Partition function of an Ising spin glass on a random cubic graph

Spins σ = ±1 on sites a to p have H = −ΣJσσ′ over 24 bonds.
J = 1: aj, ak, bi, cj, cl, df, dn, eg, em, ep, fp, gm, gn, ho, in, km, kp
J = −1: al, bd, bh, co, fi, hj, lo
Bound ln Z at kT = 1.

Bounds are rounded outwards (lower ones down, upper ones up), and the gaps between them come from the printed numbers.

As a trial state, keep only the tree ak, bd, bh, bi, cj, co, df, eg, em, ep, fp, gn, ho, kp, lo. Correlations multiply along it, with t = tanh(1) = 0.7616, so the other bonds' J⟨σσ⟩ are: aj via kpfdbhoc, −t⁹; al via kpfdbho, t⁸; cl via o, t²; dn via fpeg, t⁵; fi via db, t³; gm via e, t²; hj via oc, t³; in via bdfpeg, −t⁷; km via pe, t³. Gibbs–Bogoliubov adds (2t² + 3t³ + t⁵ − t⁷ + t⁸ − t⁹)/T to 16 ln 2 + 15 ln cosh(1), so ln Z ≥ 20.216. Retuning the tree's correlations gives 21.478, with em moving most, to 0.99.

If a random tree contains each bond with probability ρ, then H is the mean of tree models with couplings J/ρ, and convexity bounds ln Z from above. With the two trees
ak, bh, bi, cj, cl, df, dn, eg, em, fp, gn, hj, ho, in, kp
aj, ak, al, bd, bh, bi, co, eg, ep, fi, gm, hj, in, km, lo
equally likely, ln Z ≤ 16 ln 2 + 9 ln cosh(2) + 6 ln cosh(1) ≤ 25.619. Over all 97,365 spanning trees, ρ is the effective resistance: it runs from about 0.54 on cl to about 0.80 on ak. The unrounded values give 25.329.

Any n sites can hold Σρ ≤ n − 1, and within that limit the best ρ evens out |J|/ρ. The densest part is the whole graph, with Σ|J| = 24 for 15 tree bonds. So ln Z ≤ 16 ln 2 + 15 ln cosh(8/5) ≤ 25.293, whatever the signs.

Splitting Z by the relative signs of some spins merges them into one, which feels the sum of their fields. Each line bounds one branch's ln Z with its own best ρ, after any constant ΣJσσ′/T among the merged spins.
d = i: field 2n; 15 ln 2 + ln cosh(2) + 5 ln cosh(8/5) + 4 ln cosh(3/2) + 4 ln cosh(1) ≤ 21.614
d = −i: field −2b + 2f; 15 ln 2 + 2 ln cosh(2) + 5 ln cosh(8/5) + 6 ln cosh(3/2) + ln cosh(1) ≤ 23.348
d = i = b: field −h + 2n; 14 ln 2 + ln cosh(2) + 5 ln cosh(8/5) + 6 ln cosh(3/2) + ln cosh(1) ≤ 21.330
d = i = −b: field h + 2n; 14 ln 2 + ln cosh(2) + 5 ln cosh(8/5) + 6 ln cosh(3/2) + ln cosh(1) ≤ 21.330
d = −i = b: field 2f − h; −2 + 14 ln 2 + ln cosh(2) + 5 ln cosh(8/5) + 6 ln cosh(3/2) + ln cosh(1) ≤ 19.330
d = −i = −b: field 2f + h; 2 + 14 ln 2 + ln cosh(2) + 5 ln cosh(8/5) + 6 ln cosh(3/2) + ln cosh(1) ≤ 23.330
d = i = b = j: field a + c − 2h + 2n; 13 ln 2 + 2 ln cosh(2) + 4 ln cosh(7/4) + 5 ln cosh(8/5) + ln cosh(1) ≤ 21.1752
d = i = b = −j: field −a − c + 2n; 13 ln 2 + ln cosh(2) + 9 ln cosh(14/9) + 2 ln cosh(1) ≤ 19.3575
d = i = −b = j: field a + c + 2n; 13 ln 2 + ln cosh(2) + 9 ln cosh(14/9) + 2 ln cosh(1) ≤ 19.3575
d = i = −b = −j: field −a − c + 2h + 2n; 13 ln 2 + 2 ln cosh(2) + 4 ln cosh(7/4) + 5 ln cosh(8/5) + ln cosh(1) ≤ 21.1752
d = −i = b = j: field a + c + 2f − 2h; −2 + 13 ln 2 + 2 ln cosh(2) + 4 ln cosh(7/4) + 5 ln cosh(8/5) + ln cosh(1) ≤ 19.1752
d = −i = b = −j: field −a − c + 2f; −2 + 13 ln 2 + ln cosh(2) + 9 ln cosh(14/9) + 2 ln cosh(1) ≤ 17.3575
d = −i = −b = j: field a + c + 2f; 2 + 13 ln 2 + ln cosh(2) + 9 ln cosh(14/9) + 2 ln cosh(1) ≤ 21.3575
d = −i = −b = −j: field −a − c + 2f + 2h; 2 + 13 ln 2 + 2 ln cosh(2) + 4 ln cosh(7/4) + 5 ln cosh(8/5) + ln cosh(1) ≤ 23.1752
The table sums Z over these branches and those of further splits, giving each its own retuned tree for the lower bound. The spins are picked greedily for the upper bound, in an untimed search. Gaps are relative to ln Z − 16 ln 2, which by enumeration is 10.684.
spins merged | ln Z ≥ | ln Z ≤ | gap | time
di | 21.492 | 23.511 | 19% | 0.1 s
dib | 21.388 | 23.584 | 21% | 0.3 s
dibj | 21.624 | 23.580 | 18% | 0.4 s
dibjl | 21.735 | 22.365 | 5.9% | 0.6 s
dibjlo | 21.738 | 22.000 | 2.5% | 1 s
dibjloc | 21.737 | 22.000 | 2.5% | 2 s
dibjloch | 21.738 | 22.000 | 2.5% | 4 s

Of two rings of 3 bonds, none is frustrated; of six rings of 4 bonds, ajcl, bdni and dfin are frustrated. Enumeration gives the levels −20 (×2), −18 (×14), −16 (×64), −14 (×218), … and ln Z = 21.774. Bethe's choice ρ = 1 gives 21.501, which the bounds already show to be too low. At other temperatures, without branching, ln Z is bounded as follows.
T | tree ≥ | exact | reweighted ≤
4 | 11.60 | 11.86 | 12.26
2 | 13.52 | 14.14 | 15.46
1/2 | 40.80 | 40.82 | 48.72
1/4 | 80.69 | 80.70 | 96.70